Band minimum with Raman-type spin–orbit coupling, in a hexagonal lattice with plane group p6mm

A spin-½ particle in the infinite plane has H = p² + 0.3 p₁σy + 0.05 σz + V, where p₁ and p₂ are the components of −i∇ along ∇x and across it (on the side of ∇y), and

V = 0.4 C₁ + 0.3 C₂ − 0.2 C₃
C₁ = cos(2x − y) + cos(x − 2y) + cos(x + y)
C₂ = cos 2x + cos 2y + cos(2x − 2y)
C₃ = cos 3x + cos 3y + cos(3x − 3y)

The coordinates are the phases bᵢ·r of the cell's reciprocal basis, so ∇² = ∂x² + ∂x∂y + ∂y², with energies in units of ħ²b₁²/2m. Reciprocal vectors G = (h, j) have integer entries, and |G|² = h² + hj + j². Bound its least energy E₁ over all Bloch vectors.

Bounds are rounded outwards (lower ones down, upper ones up), and squared distances are rounded up. Percentages come from the printed numbers.

Term by term V ≥ −(0.4×3 + 0.3×3 + 0.2×3) = −2.7, and subdividing the cell proves V ≥ v = −1.29. First bound E₀, the least energy of p² + V, whose eigenfunction is positive and so fully symmetric.

function | t = p² | mean square
f₁ = 1 | 0 | 1
f₂ = cos x + cos y + cos(x − y) | 1 | 3/2
f₃ = cos(2x − y) + cos(x − 2y) + cos(x + y) | 3 | 3/2
f₄ = cos 2x + cos 2y + cos(2x − 2y) | 4 | 3/2
f₅ = cos(3x − 2y) + cos(3x − y) + cos(2x − 3y) + cos(2x + y) + cos(x − 3y) + cos(x + 2y) | 7 | 3
f₆ = cos 3x + cos 3y + cos(3x − 3y) | 9 | 3/2
f₇ = cos(4x − 2y) + cos(2x − 4y) + cos(2x + 2y) | 12 | 3/2
f₈ = cos(4x − 3y) + cos(4x − y) + cos(3x − 4y) + cos(3x + y) + cos(x − 4y) + cos(x + 3y) | 13 | 3
f₉ = cos(5x − 4y) + cos(5x − y) + cos(4x − 5y) + cos(4x + y) + cos(x − 5y) + cos(x + 4y) | 21 | 3

C₁f₁ = f₃
C₂f₁ = f₄
C₃f₁ = f₆
Vf₁ = 0.4 f₃ + 0.3 f₄ − 0.2 f₆
C₁f₃ = (3/2) f₁ + f₃ + f₆ + (1/2) f₇
C₂f₃ = f₂ + (1/2) f₅ + (1/2) f₈
C₃f₃ = f₃ + f₇ + (1/2) f₉
Vf₃ = 0.6 f₁ + 0.3 f₂ + 0.2 f₃ + 0.15 f₅ + 0.4 f₆ + 0.15 f₈ − 0.1 f₉

Orthogonal to f₁ and f₃, p² + V ≥ t + v ≥ 1 − 1.29 = −0.29. So E = −0.326 is a lower bound if the Schur complement of p² + V − E on f₁ and f₃ is nonnegative. Each other function lowers that by at most the product of its couplings over t + v − E, which leaves [[a, b], [b, c]], with
a = 0.326 − 0.135/3.036 − 0.06/8.036 ≥ 0.274
c = 5.289 − 0.135/0.036 − 0.0675/6.036 − 0.24/8.036 − 0.0675/12.036 − 0.03/20.036 ≥ 1.4908
|b| = |0.6 + 0.12/8.036| ≤ 0.615
As a > 0 and ac ≥ b², E₀ ≥ −0.326. From above, f₁ + u f₃ has energy (1.2 u + 4.8 u²)/(1 + 1.5 u²), and u = −0.12 gives E₀ ≤ −0.073. More functions give −0.11648 ≤ E₀ ≤ −0.11647.

Without V the least energy is min [p² − √(0.09 p² + 0.0025)] = −0.05, so E₁ ≥ −1.3400. Multiplying the minimizing spinor plane wave by that eigenfunction gives E₁ ≤ E₀ − 0.05 ≤ −0.1664. Completing squares, H = (p₁ + 0.15σy)² + p₂² − 0.0225 + 0.05σz + V. A gauge field, even a matrix one, can't bring the kinetic energy below that of the spinor's modulus, so this diamagnetic inequality gives E₁ ≥ E₀ − 0.0225 − 0.05 ≥ −0.1890. Or give a share s of p² to the spin terms and the rest to V, and add the two parts' least energies. These rows include the best of s = 0.1, 0.2, …, 0.9:

s | spin part ≥ | lattice part ≥ | E₁ ≥
0.1 | −0.2278 | −0.1288 | −0.3566
0.3 | −0.0834 | −0.1629 | −0.2463
0.5 | −0.0589 | −0.2198 | −0.2787

V's symmetries that keep the two axes, with the spin turned to match and time reversed for each reflection, leave 1/4 of the zone, a quadrilateral with corners Γ = (0, 0), M = (1/2, 0), K = (1/3, 1/3) and K′ = (−1/3, 2/3). Keep 218 spinor waves, and use H ≥ p² − 0.3 |p| − 1.34 on the rest, with |p| ≥ |G| − max |k|, in a Schur complement at energy 0.4, to get a lower matrix. Cut the domain into cells, and let μ be the lower matrix's least eigenvalue at k, which is at most the lowest band there. For any point c, μ − |k − c|² is concave in k, so its least value at the corners bounds the whole cell. With rounded entries, eight triangles give E₁ ≥ −0.1747:

corners | μ there | c | squared distance to c | least difference
(−1/6, 1/3), (1/6, 1/6), K′ | −0.0910, −0.1265, 0.0298 | (0.07, 0.26) | 0.0441, 0.0091, 0.1641 | −0.1356
Γ, (1/8, 0), (1/12, 1/12) | −0.1680, −0.1645, −0.1596 | (0.05, 0) | 0.0025, 0.0057, 0.0109 | −0.1705
Γ, (1/6, 1/6), (−1/6, 1/3) | −0.1680, −0.1265, −0.0910 | (0.04, 0.04) | 0.0048, 0.0482, 0.0682 | −0.1747
(1/12, 1/12), (1/4, 0), (1/6, 1/6) | −0.1596, −0.1458, −0.1265 | (0.11, 0.07) | 0.0006, 0.0147, 0.0181 | −0.1605
(1/8, 0), (1/4, 0), (1/12, 1/12) | −0.1645, −0.1458, −0.1596 | (0.12, 0) | 0.0001, 0.0169, 0.0053 | −0.1649
(1/6, 1/6), K, K′ | −0.1265, 0.0299, 0.0298 | (0.07, 0.26) | 0.0091, 0.0941, 0.1641 | −0.1356
(1/6, 1/6), M, K | −0.1265, −0.0417, 0.0299 | (1/6, 1/6) | 0, 0.0834, 0.0834 | −0.1265
(1/4, 0), M, (1/6, 1/6) | −0.1458, −0.0417, −0.1265 | (0.25, 0.01) | 0.0001, 0.0601, 0.0185 | −0.1459

Ritz's value at Γ gives E₁ ≤ −0.167931. The slack is the distance to the best upper bound, as a share of E₀ − E₁ ≈ 0.0515. Now bisect the worst cell repeatedly, each half keeping its parent's bound if that is better. Here the corner values and distances aren't rounded.

method | E₁ ≥ | slack | time
diamagnetic | −0.1890 | 41% | –
sharing, s = 0.3 | −0.2463 | 152% | –
two triangles | −0.1863 | 36% | 69 ms
eight triangles | −0.1732 | 10% | 0.4 s
30 triangles | −0.167935 | 0.0078% | 1.6 s

So −0.167935 ≤ E₁ ≤ −0.167931. The spin terms gain between 1.02 and 1.03 times what they do without V. At other couplings:

spin–orbit terms times | E₀ − E₁ | without V | a near-best k
0.5 | [0.0503, 0.0504] | 0.0500 | (0, 0)
1 | [0.0514, 0.0515] | 0.0500 | (0, 0)
1.5 | [0.0639, 0.0640] | 0.0630 | (0.19, 0)